Ising model on the hexagonal lattice of chains, with J₁, J₂, J₃, J₄, J₆ and h

The infinite hexagonal lattice of chains consists of the integer points (x, y, z), with metric R² = 3x² + 3xy + 3y² + 2z². Each site has a spin σ = ±1, and H = Σ J σᵢσⱼ − Σ h σᵢ, counting each pair once, with couplings labelled by symmetry class.

class | R² | example | pairs per site
1 | 2 | (0,0,0) to (0,0,1) | 1
2 | 3 | (0,0,0) to (1,0,0) | 3
3 | 5 | (0,0,0) to (1,0,1) | 6
4 | 8 | (0,0,0) to (0,0,2) | 1
6 | 11 | (0,0,0) to (1,0,2), Δz = ±2 | 6

Bound the ground-state energy per site, E₀, for (J₁, J₂, J₃, J₄, J₆, h) = (−12, 6, 2, 5, −5, 16), (6, 2, 2, 2, −1, 27), (5, 1, −2, 2, 1, 3), (6, 2, 3, −3, 2, 1), (10, 5, 3, 4, 1, 7) and (12, 6, 4, 3, 1, 28).

With spatial averages M = ⟨σ⟩ and C = ⟨σᵢσⱼ⟩, the energy per site is E = J₁C₁ + 3J₂C₂ + 6J₃C₃ + J₄C₄ + 6J₆C₆ − hM. An inequality that holds in every state of a small cluster can be averaged over all the cluster's symmetry images. That makes it a linear constraint on these moments in any configuration, periodic or not. Below, a, b, c, … are the values on a cluster's sites, in order, and brackets give the classes of their pairs. Each step adds a constraint that the last optimum violates, and minimizes E again. The steps were picked from a wider search, with the final certificate known.

For (−12, 6, 2, 5, −5, 16), E = −16M − 12C₁ + 18C₂ + 12C₃ + 5C₄ − 30C₆. Term by term, E ≥ −93 at the moments (M, C₁, C₂, C₃, C₄, C₆) = (1, 1, −1, −1, −1, 1).
On the pair a (0,0,0), b (1,0,0) [in class 2], L₁ = ⟨(1−a)(1−b)⟩ = 1 − 2M + C₂ ≥ 0. It was −2 at the last optimum; now linear programming gives E ≥ −77 at (0, 1, −1, −1, −1, 1).
On the triangle a (0,0,0), b (0,0,1), c (1,0,2) [ab in class 1; bc in 3; ac in 6], ⟨(b+c−a)²⟩ = 3 − 2C₁ + 2C₃ − 2C₆ ≥ 1, as the sum is odd, so L₂ = 1 − C₁ + C₃ − C₆ ≥ 0. It was −2; now E ≥ −53 at (0, 1, −1, 1, −1, 1).
On (0,0,0), (0,1,0), (1,0,2) [ab in 2; ac, bc in 6], (a+b−c)² ≥ 1 gives L₃ = 1 + C₂ − 2C₆ ≥ 0. It was −2; now E ≥ −35 at (0, 1, −1, 0, −1, 0).
On (0,0,0), (1,0,0), (0,1,0) [all pairs in class 2], (a+b+c)² ≥ 1 gives L₄ = 1 + 3C₂ ≥ 0. It was −2; now E ≥ −103/3 at (1/3, 1, −1/3, 1/3, −1, 1/3).
On (0,0,0), (0,0,2) [in class 4], L₅ = ⟨(1−a)(1−b)⟩ = 1 − 2M + C₄ ≥ 0. It was −2/3; now E ≥ −31 at (1/3, 1, −1/3, 1/3, −1/3, 1/3).
On (0,0,0), (0,0,1), (0,0,2) [ab, bc in 1; ac in 4], (a−b+c)² ≥ 1 gives L₆ = 1 − 2C₁ + C₄ ≥ 0. It was −4/3, but (1/3, 1/3, −1/3, −1/3, −1/3, 1/3) still reaches −31.
On the tetrahedron a (1,0,0), b (0,1,0), c (0,0,1), d (0,0,2) [cd in 1; ab in 2; ac, bc in 3; ad, bd in 6], ⟨(a+b+c−d−1)²⟩ = 5 − 4M − 2C₁ + 2C₂ + 4C₃ − 4C₆ ≥ 1, so L₇ = 2 − 2M − C₁ + C₂ + 2C₃ − 2C₆ ≥ 0. It was −2/3; now E ≥ −27 at (1/3, 1/3, −1/3, 0, −1/3, 1/3).
The certificate is E + 27 = 9L₃ + L₄ + 2L₅ + 3L₆ + 6L₇, in which no term is negative. From above, a search of periodic cells suggests σ = −1 only where 2x − 2y − z ≡ 0, 1 mod 6 (6-site cell). Per cell 2 of 6, 12 of 18, 18 of 36, 4 of 6 and 12 of 36 pairs are antiparallel, which matches the optimum, so E₀ = −27.
Relative to the ordering energy (a uniformly random configuration’s energy minus this one’s), 27, the gap went 244%, 185%, 96%, 30%, 27%, 15%, 15%, 0, and dropping one constraint reopens it to 44% (L₃), 7.4% (L₄), 4.9% (L₅), 15% (L₆) or 15% (L₇). For general couplings the multipliers are (h − J₁ − 9J₃ − 2J₄)/2 on L₁, −3J₃ − 3J₆ on L₃, (J₁ + 6J₂ + 9J₃ + 2J₄ + 6J₆ − h)/6 on L₄, (J₁ + 3J₃ + 2J₄)/2 on L₅, (−J₁ − 3J₃)/2 on L₆ and 3J₃ on L₇. Varying J₂ alone, the proof holds for J₂ ≥ 5. Below 5 the structure is beaten by σ = +1 everywhere, with moments (1, 1, 1, 1, 1, 1).

For (6, 2, 2, 2, −1, 27), E = −27M + 6C₁ + 6C₂ + 12C₃ + 2C₄ − 6C₆. With L₁ to L₇, E ≥ −37 at (1, −1, 1, −1, 1, 0).
On (0,0,0), (1,0,1) [in class 3], L₈ = ⟨(1−a)(1−b)⟩ = 1 − 2M + C₃ ≥ 0. It was −2; now E ≥ −24 at (0, −1, −1/3, −1, −1, 1/3).
On (0,0,0), (0,1,0), (1,0,1) [ab in 2; ac, bc in 3], (a+b+c)² ≥ 1 gives L₉ = 1 + C₂ + 2C₃ ≥ 0. It was −4/3; now E ≥ −71/3 at (1/3, −1, −1/3, −1/3, −1/3, 1/3).
On (0,0,0), (0,0,1) [in class 1], L₁₀ = ⟨(1−a)(1−b)⟩ = 1 − 2M + C₁ ≥ 0. It was −2/3; now E ≥ −20 at (0, −1, 1, −1, −1, 1).
On the sites of L₆, (a+b+c)² ≥ 1 gives L₁₁ = 1 + 2C₁ + C₄ ≥ 0. It was −2; now E ≥ −59/3 at (1/3, −1/3, −1/3, −1/3, −1/3, 1/3).
On a (0,0,−1), b (0,0,0), c (1,0,0), d (0,0,1) [ab, bd in 1; bc in 2; ac, cd in 3; ad in 4], ⟨(a+b+c+d−1)²⟩ = 5 − 8M + 4C₁ + 2C₂ + 4C₃ + 2C₄ ≥ 1, so L₁₂ = 2 − 4M + 2C₁ + C₂ + 2C₃ + C₄ ≥ 0. It was −4/3; now E ≥ −17 at (1/3, −1/3, −1/3, −1/3, 1, 1/3).
On the rectangle a (0,0,0), b (1,0,0), c (0,0,1), d (1,0,1) [ac, bd in 1; ab, cd in 2; ad, bc in 3], ⟨(a+b+c+d−1)²⟩ = 5 − 8M + 4C₁ + 4C₂ + 4C₃ ≥ 1, so L₁₃ = 1 − 2M + C₁ + C₂ + C₃ ≥ 0. It was −2/3; now E ≥ −33/2 at (1/2, 0, 0, 0, 0, 1/2).
On a (0,0,0), b (1,0,0), c (0,1,0), d (0,0,1), e (1,0,1) [ad, be in 1; ab, ac, bc, de in 2; ae, bd, cd, ce in 3], ⟨(a+b+c+d+e−2)²⟩ = 9 − 20M + 4C₁ + 8C₂ + 8C₃ ≥ 1, so L₁₄ = 2 − 5M + C₁ + 2C₂ + 2C₃ ≥ 0. It was −1/2; now E ≥ −49/3 at (1/3, −1/3, 1/3, −1/3, 1/3, 2/3).
The certificate is E + 49/3 = 3L₃ + 7L₈ + (4/3)L₁₀ + 2L₁₂ + (1/3)L₁₃ + (1/3)L₁₄. Take σ = −1 only where 2x − 2y − z ≡ 0, 2 mod 6 (6-site cell). Per cell 4 of 6, 6 of 18, 24 of 36, 2 of 6 and 6 of 36 pairs are antiparallel, which matches the optimum, so E₀ = −49/3.
Relative to the ordering energy, 49/3, the gap went 127%, 47%, 45%, 22%, 20%, 4.1%, 1.0%, 0, and dropping one constraint reopens it to 4.1% (L₈), 16% (L₁₀), 8.2% (L₁₂), 0.58% (L₁₃) or 1.0% (L₁₄). Dropping just L₃ costs nothing. As C₁ = −1/3 + (1/3)L₁₀ + (4/3)L₁₃ − (2/3)L₁₄, any configuration within ε of E₀ has −1/3 − 2ε ≤ C₁ ≤ −1/3 + 4ε.

For (5, 1, −2, 2, 1, 3), E = −3M + 5C₁ + 3C₂ − 12C₃ + 2C₄ + 6C₆. With L₁ to L₁₄, E ≥ −67/3 at (1/3, −1/3, −1/3, 1, −1/3, −1).
On (0,0,0), (0,1,1), (1,0,2) [ab, bc in 3; ac in 6], (a−b+c)² ≥ 1 gives L₁₅ = 1 − 2C₃ + C₆ ≥ 0. It was −2; now E ≥ −31/3 at (1/3, −1/3, −1/3, 2/3, −1/3, 1/3).
On the sites of L₉, (a+b−c)² ≥ 1 gives L₁₆ = 1 + C₂ − 2C₃ ≥ 0. It was −2/3, but (1/3, −1/3, −1/3, 1/3, −1/3, −1/3) still reaches −31/3.
On the tetrahedron a (0,0,0), b (0,1,0), c (0,0,2), d (1,0,2) [ab, cd in 2; ac in 4; ad, bc, bd in 6], ⟨(a+b+c+d−1)²⟩ = 5 − 8M + 4C₂ + 2C₄ + 6C₆ ≥ 1, so L₁₇ = 2 − 4M + 2C₂ + C₄ + 3C₆ ≥ 0. It was −4/3; now E ≥ −61/6 at (1/6, −2/3, −1/3, 1/3, 1/3, −1/3).
On a (0,0,0), b (1,0,0), c (0,1,0), d (0,0,2), e (1,0,2) [ab, ac, bc, de in 2; ad, be in 4; ae, bd, cd, ce in 6], ⟨(a+b+2c+d+e−1)²⟩ = 9 − 12M + 12C₂ + 4C₄ + 12C₆ ≥ 1, so L₁₈ = 2 − 3M + 3C₂ + C₄ + 3C₆ ≥ 0. It was −1/6; now E ≥ −71/7 at (1/7, −5/7, −1/3, 1/3, 3/7, −1/3).
On a (0,0,0), b (1,0,0), c (0,1,0), d (0,0,2), e (1,0,2), f (0,1,2) [ab, ac, bc, de, df, ef in 2; ad, be, cf in 4; ae, af, bd, bf, cd, ce in 6], ⟨(a+b+c+d+e+f−1)²⟩ = 7 − 12M + 12C₂ + 6C₄ + 12C₆ ≥ 1, so L₁₉ = 1 − 2M + 2C₂ + C₄ + 2C₆ ≥ 0. It was −4/21; now E ≥ −91/9 at (1/9, −7/9, −1/3, 1/3, 5/9, −1/3).
The certificate is E + 91/9 = (7/9)L₄ + (4/3)L₁₀ + (11/6)L₁₁ + (17/3)L₁₅ + (1/3)L₁₆ + (1/6)L₁₉. Take σ = −1 only where 3x − 3y − z ≡ 0, 2, 4, 6 mod 9 (9-site cell). Per cell 8 of 9, 18 of 27, 18 of 54, 2 of 9 and 36 of 54 pairs are antiparallel, which matches the optimum, so E₀ = −91/9.
Relative to the ordering energy, 91/9, the gap went 121%, 2.2%, 2.2%, 0.55%, 0.31%, 0, and dropping one constraint reopens it to 0.88% (L₄), 29% (L₁₁), 80% (L₁₅), 2.2% (L₁₆) or 0.31% (L₁₉). Dropping just L₁₀ costs nothing. The simpler choice of σ = −1 only where y + z ≡ 0 mod 2 (2-site cell) has moments (0, −1, −1/3, 1/3, 1, −1/3), so the certificate's nonzero term is L₁₉ = 2/3, and it lies (1/6)·(2/3) = 1/9 above the lower bound.

For (6, 2, 3, −3, 2, 1), E = −M + 6C₁ + 6C₂ + 18C₃ − 3C₄ + 12C₆. With L₁ to L₁₉, E ≥ −33 at (0, −1, 1, −1, 1, −1).
On the sites of L₁₅, (a+b+c)² ≥ 1 gives L₂₀ = 1 + 2C₃ + C₆ ≥ 0. It was −2; now E ≥ −68/3 at (−1/3, −1, −1/3, 0, 1, −1).
On the sites of L₂, (a+b+c)² ≥ 1 gives L₂₁ = 1 + C₁ + C₃ + C₆ ≥ 0. It was −1; now E ≥ −154/9 at (1/9, −2/9, −1/3, −2/9, 1, −5/9).
On a (0,0,0), b (1,0,0), c (0,0,1), d (1,0,1), e (0,1,2) [ac, bd in 1; ab, cd in 2; ad, bc, ce, de in 3; ae, be in 6], ⟨(a+b+c+d+e)²⟩ = 5 + 4C₁ + 4C₂ + 8C₃ + 4C₆ ≥ 1, so L₂₂ = 1 + C₁ + C₂ + 2C₃ + C₆ ≥ 0. It was −5/9; now E ≥ −15 at (0, 0, 0, 0, 1, −1).
On (0,0,0), (1,0,0), (0,0,2) [ab in 2; ac in 4; bc in 6], (b+c−a)² ≥ 1 gives L₂₃ = 1 − C₂ − C₄ + C₆ ≥ 0. It was −1; now E ≥ −674/51 at (11/51, 1/3, −1/3, −5/17, 47/51, −7/17).
On a (0,0,0), b (1,0,0), c (0,1,0), d (0,0,1), e (1,0,1), f (0,1,1) [ad, be, cf in 1; ab, ac, bc, de, df, ef in 2; ae, af, bd, bf, cd, ce in 3], ⟨(a+b+c+d+e+f−1)²⟩ = 7 − 12M + 6C₁ + 12C₂ + 12C₃ ≥ 1, so L₂₄ = 1 − 2M + C₁ + 2C₂ + 2C₃ ≥ 0. It was −6/17; now E ≥ −157/12 at (1/12, 1/3, −1/3, −1/4, 5/6, −1/2).
On the sites of L₃, (a+b+c)² ≥ 1 gives L₂₅ = 1 + C₂ + 2C₆ ≥ 0. It was −1/3; now E ≥ −13 at (0, 1/3, −1/3, −1/3, 1, −1/3).
The certificate is E + 13 = 3L₂₀ + (11/2)L₂₂ + (3/2)L₂₃ + (1/2)L₂₄ + L₂₅ + (3/2)(1 − C₄). Take σ = −1 only where 2x − 2y + 3z ≡ 0, 1, 3 mod 6 (6-site cell). Per cell 2 of 6, 12 of 18, 24 of 36, 0 of 6 and 24 of 36 pairs are antiparallel, which matches the optimum, so E₀ = −13.
Relative to the ordering energy, 13, the gap went 154%, 74%, 32%, 15%, 1.7%, 0.64%, 0, and dropping one constraint reopens it to 7.7% (L₂₀), 28% (L₂₂), 8.9% (L₂₃), 1.5% (L₂₄) or 0.64% (L₂₅). For general couplings the multipliers are 3J₃ − J₁ on L₂₀, (2J₁ − h)/2 on L₂₂, (4J₁ − 12J₂ − 6J₃ + 12J₆ + 3h)/6 on L₂₃, h/2 on L₂₄, (3J₂ + 6J₆ − J₁ − 3J₃)/3 on L₂₅ and (12J₂ + 6J₃ − 4J₁ − 6J₄ − 12J₆ − 3h)/6 on (1 − C₄). Varying J₂ alone, the proof holds for 5/4 ≤ J₂ ≤ 11/4.

For (10, 5, 3, 4, 1, 7), E = −7M + 10C₁ + 15C₂ + 18C₃ + 4C₄ + 6C₆. With L₁ to L₂₅, E ≥ −40/3 at (−1/5, −1/15, −1/3, −1/3, −13/15, 1/15).
On a (0,0,0), b (1,0,0), c (0,1,0), d (0,0,1), e (1,0,1), f (0,1,1), g (0,0,2), k (1,0,2), l (0,1,2) [ad, be, cf, dg, ek, fl in 1; ab, ac, bc, de, df, ef, gk, gl, kl in 2; ae, af, bd, bf, cd, ce, dk, dl, eg, el, fg, fk in 3; ag, bk, cl in 4; ak, al, bg, bl, cg, ck in 6], ⟨(a+b+c+d+e+f+g+k+l)²⟩ = 9 + 12C₁ + 18C₂ + 24C₃ + 6C₄ + 12C₆ ≥ 1, so L₂₆ = 4 + 6C₁ + 9C₂ + 12C₃ + 3C₄ + 6C₆ ≥ 0. It was −28/5; now E ≥ −8 at (5/27, −5/27, −5/27, −1/27, −17/27, 5/27).
The certificate is E + 8 = (1/2)L₅ + (1/2)L₁₁ + 3L₂₄ + L₂₆. Take σ = −1 only where 6x − 6y − z ≡ 0, 1, 4, 5, 8, 9, 12, 15 mod 18 (18-site cell). Per cell 10 of 18, 36 of 54, 54 of 108, 16 of 18 and 36 of 108 pairs are antiparallel, and the moments are (1/9, −1/9, −1/3, 0, −7/9, 1/3), so E₀ = −8.
Relative to the ordering energy, 8, the gap went 67%, 0, and dropping one constraint reopens it to 1.4% (L₅), 4.2% (L₁₁), 12% (L₂₄) or 67% (L₂₆). The simpler choice of σ = −1 only where 2x − 2y − z ≡ 0, 1, 3 mod 6 (6-site cell) has moments (0, −1/3, −1/3, 0, −1/3, 1/3), so the certificate's nonzero term is L₅ = 2/3, and it lies (1/2)·(2/3) = 1/3 above the lower bound.

For (12, 6, 4, 3, 1, 28), E = −28M + 12C₁ + 18C₂ + 24C₃ + 3C₄ + 6C₆. With L₁ to L₂₆, E ≥ −49/3 at (1/3, −1/3, 1/3, −1/3, 1/3, −1/3).
On the sites of L₂₆, ⟨(a+b+c+2d+2e+2f+g+k+l−3)²⟩ = 27 − 72M + 24C₁ + 36C₂ + 48C₃ + 6C₄ + 12C₆ ≥ 1, so L₂₇ = 13 − 36M + 12C₁ + 18C₂ + 24C₃ + 3C₄ + 6C₆ ≥ 0. It was −6; now E ≥ −413/33 at (2/33, −17/33, 17/33, −23/33, 5/33, 13/33).
On a (0,0,0), b (1,0,0), c (0,1,0), d (0,0,1), e (1,0,1), f (0,1,1), g (0,0,2), k (1,0,2), l (0,1,2), add these lines, whose means follow the arrows:
  −6(a + b + c + g + k + l) − 10(d + e + f) → −66M
  5(ad + be + cf + dg + ek + fl) → 30C₁
  8(de + df + ef) + 3(ab + ac + bc + gk + gl + kl) → 42C₂
  5(ae + af + bd + bf + cd + ce + dk + dl + eg + el + fg + fk) → 60C₃
  3(ag + bk + cl) → 9C₄
  3(ak + al + bg + bl + cg + ck) → 18C₆
Over 2⁹ states the least sum is −27, so L₂₈ = 9 − 22M + 10C₁ + 14C₂ + 20C₃ + 3C₄ + 6C₆ ≥ 0. It was −46/33; now E ≥ −57/5 at (1/5, −3/5, −4/15, 4/15, 1/5, −2/15).
The certificate is E + 57/5 = (8/5)L₂₄ + (1/5)L₂₇ + (4/5)L₂₈. Take σ = −1 only where x − 2y − z ≡ 0, 2 mod 5 (5-site cell). Per cell 4 of 5, 8 of 15, 14 of 30, 2 of 5 and 14 of 30 pairs are antiparallel, and the moments are (1/5, −3/5, −1/15, 1/15, 1/5, 1/15), so E₀ = −57/5.
Relative to the ordering energy, 57/5, the gap went 43%, 9.8%, 0, and dropping one constraint reopens it to 8.2% (L₂₄), 2.3% (L₂₇) or 9.8% (L₂₈). The simpler choice of σ = −1 only where x − y ≡ 0 mod 3 (3-site cell) has moments (1/3, 1, −1/3, −1/3, 1, −1/3), so the certificate's nonzero term is L₂₈ = 4/3, and it lies (4/5)·(4/3) = 16/15 above the lower bound.

The searches whose results were kept took 2 s.